A one-dimensional mixture of one Bose gas and one Fermi gas with contact repulsion

Spinless particles fill an infinite line, with ħ = 1, total density 1 and pair potentials λc δ(x − x′). We bound the ground-state energy per particle, E, at λ = 0.02, 0.1, 0.5 and 10.

Species | Density | Mass | c with A | c with B
A (boson) | 0.5 | 1 | 5 | 1
B (fermion) | 0.5 | 4 | 1 | –

Bounds on E and e(γ) are rounded outwards (lower ones down, upper ones up). Gaps come from the printed numbers.

A Lieb–Liniger gas of density n, inverse mass μ and coupling g has the energy density μn³e(γ)/2, with γ = g/(μn). Here e rises from γ at weak coupling to π²/3, and is enclosed from its integral equation, at the unrounded γ. The lowest state of any symmetry is bosonic, so this is a lower bound for any set of species that share μ and g. Split H into such pieces, where the μ's of those that hold a species add to at most its 1/mass, and the g's of those that hold a pair to at most its λc. The pieces' energies add to a lower bound. Like fermions never meet, so their coupling counts as ∞.

λ | Piece | n | μ | g | γ | e(γ) ≥ | Energy
0.02 | AB | 1 | 0.0086 | 0.02 | 2.33 | 1.1580 | 0.004979
0.02 | A | 0.5 | 0.9914 | 0.08 | 0.161 | 0.13555 | 0.008399
0.02 | B | 0.5 | 0.2414 | ∞ | ∞ | 3.2898 | 0.049635
So E ≥ 0.06301.
0.1 | AB | 1 | 0.043 | 0.1 | 2.33 | 1.158 | 0.02490
0.1 | A | 0.5 | 0.957 | 0.4 | 0.836 | 0.5561 | 0.03326
0.1 | B | 0.5 | 0.207 | ∞ | ∞ | 3.289 | 0.04255
So E ≥ 0.1007.
0.5 | AB | 1 | 0.18 | 0.5 | 2.78 | 1.292 | 0.1163
0.5 | A | 0.5 | 0.82 | 2 | 4.88 | 1.748 | 0.0896
0.5 | B | 0.5 | 0.07 | ∞ | ∞ | 3.289 | 0.0144
So E ≥ 0.220.
10 | AB | 1 | 0.25 | 10 | 40.0 | 2.984 | 0.3730
10 | A | 0.5 | 0.75 | 40 | 107 | 3.169 | 0.1485
So E ≥ 0.521.

From above, a group of species shares one Lieb–Liniger wavefunction, with μ averaged over its particles and g over its pairs. Groups that overlap are independent, and add the mean field λc n n′ for each two of their species. Separate domains divide the line; n is then the density inside one, and its energy is weighted by its share.

λ | Group | Domain (share) | n | μ | g | γ | e(γ) ≤ | Energy
0.02 | A | 1 (1) | 0.5 | 1 | 0.1 | 0.200 | 0.1647 | 0.010294
0.02 | B | 1 (1) | 0.5 | 0.25 | ∞ | ∞ | 3.290 | 0.051406
Mean field adds 0.005000, so E ≤ 0.06670.
0.1 | A | 1 (1) | 0.5 | 1 | 0.5 | 1.00 | 0.6393 | 0.03996
0.1 | B | 1 (1) | 0.5 | 0.25 | ∞ | ∞ | 3.290 | 0.05141
Mean field adds 0.02500, so E ≤ 0.1164.
0.5 | A | 1 (1) | 0.5 | 1 | 2.5 | 5.00 | 1.769 | 0.1106
0.5 | B | 1 (1) | 0.5 | 0.25 | ∞ | ∞ | 3.290 | 0.0514
Mean field adds 0.1250, so E ≤ 0.287.
10 | A | 1 (0.61) | 50/61 | 1 | 50 | 61.0 | 3.085 | 0.5182
10 | B | 2 (0.39) | 50/39 | 0.25 | ∞ | ∞ | 3.290 | 0.3380
So E ≤ 0.857.

Method | λ = 0.02 | λ = 0.1 | λ = 0.5 | λ = 10
E ≥, pieces of one species (0.02 s per λ) | 0.06169 | 0.0913 | 0.161 | 0.249
E ≥, pieces of up to two species (0.02 s) | 0.06301 | 0.1007 | 0.220 | 0.521
E ≤, all independent | 0.06670 | 0.1164 | 0.287 | 2.750
E ≤, one group | 1.02809 | 1.0281 | 1.029 | 1.029
E ≤, all apart | 0.13627 | 0.2589 | 0.509 | 0.857
E ≤, best grouping | 0.06670 | 0.1164 | 0.287 | 0.857
best gap/upper bound | 5.5% | 13% | 23% | 39%